The equation of state of the Falicov–Kimball model on a chain with 8-rings and five sites per cell

Spin-½ electrons move on an infinite one-dimensional lattice with sites A, B, C, D and E in each cell. Each cell's bonds, with the far end's cell offset in brackets, are of four types:
  α: A–E, B–D
  β: B–C, C–E
  γ: A–D(1)
  δ: B–E(1)
Coordination numbers are 2 for A, C and D, and 3 for B and E.

  H = −Σ_bonds t↑ T↑_ij + Σ_sites U d_i,

with T↑_ij = c†_i↑ c_j↑ + h.c., n_i = n_i↑ + n_i↓ and d_i = n_i↑ n_i↓. Here t↑ = 1 and U = 2. Let e(n) be the ground-state energy per site at n electrons per site. What do bounds on it prove about the chemical potential, the charge gap at n = 4/5 and phase separation?

Bounds are rounded outwards (lower ones down, upper ones up), and the lines' intercepts down. Percentages come from the printed numbers.

Lower bounds come from Anderson's argument. In a symmetry-averaged state equivalent terms have equal means, so one cell of H − μ Σ n_i has the same mean as any cluster operator h with the same total coefficient for each type of term. That mean is at least the lowest level of h over all particle numbers, or the sum of these if several clusters share h. The equivalent sites are A ~ D and B ~ E. The coefficients are optimized on the sites B0 C0 D0 E1 (I) and A0 E0 B1 D1 (II), and then on A0 E0 B1 C1 D1 E1 E2, there with T_ij and S_i·S_j allowed on further pairs (T_ij = Σ_σ (c†_iσ c_jσ + h.c.) and S_i the spin at i), in 4 s a point. Sites are named by position, so B1 is site B of cell 1. Upper bounds are from matrix-product states of bond dimension up to 56. The gap between the two is given relative to the energy that the upper bound gains over uncorrelated sites, filled at random so as to minimize just the on-site terms.

At n = 4/5, with sites numbered from 1 as listed, the coefficients on four sites, at μ = 0.72, round to
  h on I = −1.2 T↑_13 − 2 T↑_12 − T↑_14 + 2.93 d_1 + 2 d_2 − 1.33 n_1 − 0.72 n_2.
  h on II = −0.8(T↑_12 + T↑_34)/2 − T↑_14 + 4(d_1 + d_4)/2 + 1.07(d_2 + d_3)/2 − 1.44(n_1 + n_4)/2 − 0.11(n_2 + n_3)/2.
With 0, 1, 2, … electrons the lowest levels are about 0.00, −3.48, −3.773, −3.773, −3.773, −3.773, −3.773, −2.99, 0.83 on I; 0.00, −1.81, −2.132, −2.128, −2.127, −1.70, −1.19, −0.39, 1.97 on II. The proved minima give e ≥ [−3.7735 − 2.1323 + 0.72 × 4]/5 ≥ −0.606. A separate certificate, not shown, has less rounded coefficients, and its own minima over all particle numbers give −0.605.

The table's other lower bounds, including all those on 7 sites, come from separate certificates that are not shown. Unless stated otherwise, what follows uses the better lower bound in each row. Each certificate holds at every density, as a line of slope μ below e(n).
n | lower bound, 4 sites | lower bound, 7 sites | upper bound | uncorrelated sites | gap | the better bound's line
1/5 | −0.497 | −0.452 | −0.423 | 0 | 6.9% | −0.103 − 1.747n
2/5 | −0.743 | −0.688 | −0.659 | 0 | 4.4% | −0.508 − 0.451n
3/5 | −0.743 | −0.690 | −0.659 | 0 | 4.7% | −0.96 + 0.45n
4/5 | −0.605 | −0.558 | −0.496 | 0 | 13% | −1.137 + 0.723n
1 | −0.438 | −0.403 | −0.334 | 0 | 21% | −1.403 + n
6/5 | −0.205 | −0.158 | −0.037 | 0.400 | 28% | −1.69 + 1.276n
Exactly, e(0) = 0 and e(2) = 2.

Since e is convex, its slopes on either side of n lie between those of any chords to a lower and a higher density. The best chords give:
  n = 1/5: μ ≥ (−0.452 − 0)/0.2 ≥ −2.26 and μ ≤ (−0.659 + 0.452)/0.2 ≤ −1.03
  n = 2/5: μ ≥ (−0.688 + 0.423)/0.2 ≥ −1.33 and μ ≤ (−0.659 + 0.688)/0.2 ≤ 0.15
  n = 3/5: μ ≥ (−0.690 + 0.659)/0.2 ≥ −0.16 and μ ≤ (−0.334 + 0.690)/0.4 ≤ 0.89
  n = 4/5: μ ≥ (−0.558 + 0.659)/0.2 ≥ 0.50 and μ ≤ (−0.334 + 0.558)/0.2 ≤ 1.12
  n = 1: μ ≥ (−0.403 + 0.659)/0.4 ≥ 0.64 and μ ≤ (−0.037 + 0.403)/0.2 ≤ 1.83
  n = 6/5: μ ≥ (−0.158 + 0.334)/0.2 ≥ 0.88 and μ ≤ (2 + 0.158)/0.8 ≤ 2.70
The charge gap at n = 4/5, the jump of the slope, is at most 1.12 − 0.50 = 0.62. Chords cannot show that it is positive.

If two densities coexist, e is linear between them. That rules out these pairs, and any that enclose them:
  0 and 2/5: mixed with weights 1/2 and 1/2, they have energy at least −0.344, but e(1/5) ≤ −0.423;
  1/5 and 3/5: mixed with weights 1/2 and 1/2, they have energy at least −0.571, but e(2/5) ≤ −0.659;
  2/5 and 4/5: mixed with weights 1/2 and 1/2, they have energy at least −0.623, but e(3/5) ≤ −0.659;
  1 and 2: mixed with weights 4/5 and 1/5, they have energy at least 0.077, but e(6/5) ≤ −0.037.

At a given μ the density minimizes e − μn. A line a + sn and a trial value Φ of e − μn then require a + (s − μ)n ≤ Φ.
  At μ = −1.1 the state with n = 2/5 reaches −0.219, so n ≥ (−0.219 + 0.103)/(−1.747 + 1.1) ≥ 0.17 and n ≤ (−0.219 + 0.508)/(−0.451 + 1.1) ≤ 0.45.
  At μ = −0.5 the state with n = 2/5 reaches −0.459, so n ≥ (−0.459 + 0.103)/(−1.747 + 0.5) ≥ 0.28 and n ≤ (−0.459 + 0.960)/(0.45 + 0.5) ≤ 0.53.
  At μ = 0.1 the state with n = 3/5 reaches −0.719, so n ≥ (−0.719 + 0.508)/(−0.451 − 0.1) ≥ 0.38 and n ≤ (−0.719 + 1.137)/(0.723 − 0.1) ≤ 0.68.
  At μ = 0.7 the state with n = 3/5 reaches −1.079, so n ≥ (−1.079 + 0.508)/(−0.451 − 0.7) ≥ 0.49 and n ≤ (−1.079 + 1.690)/(1.276 − 0.7) ≤ 1.07.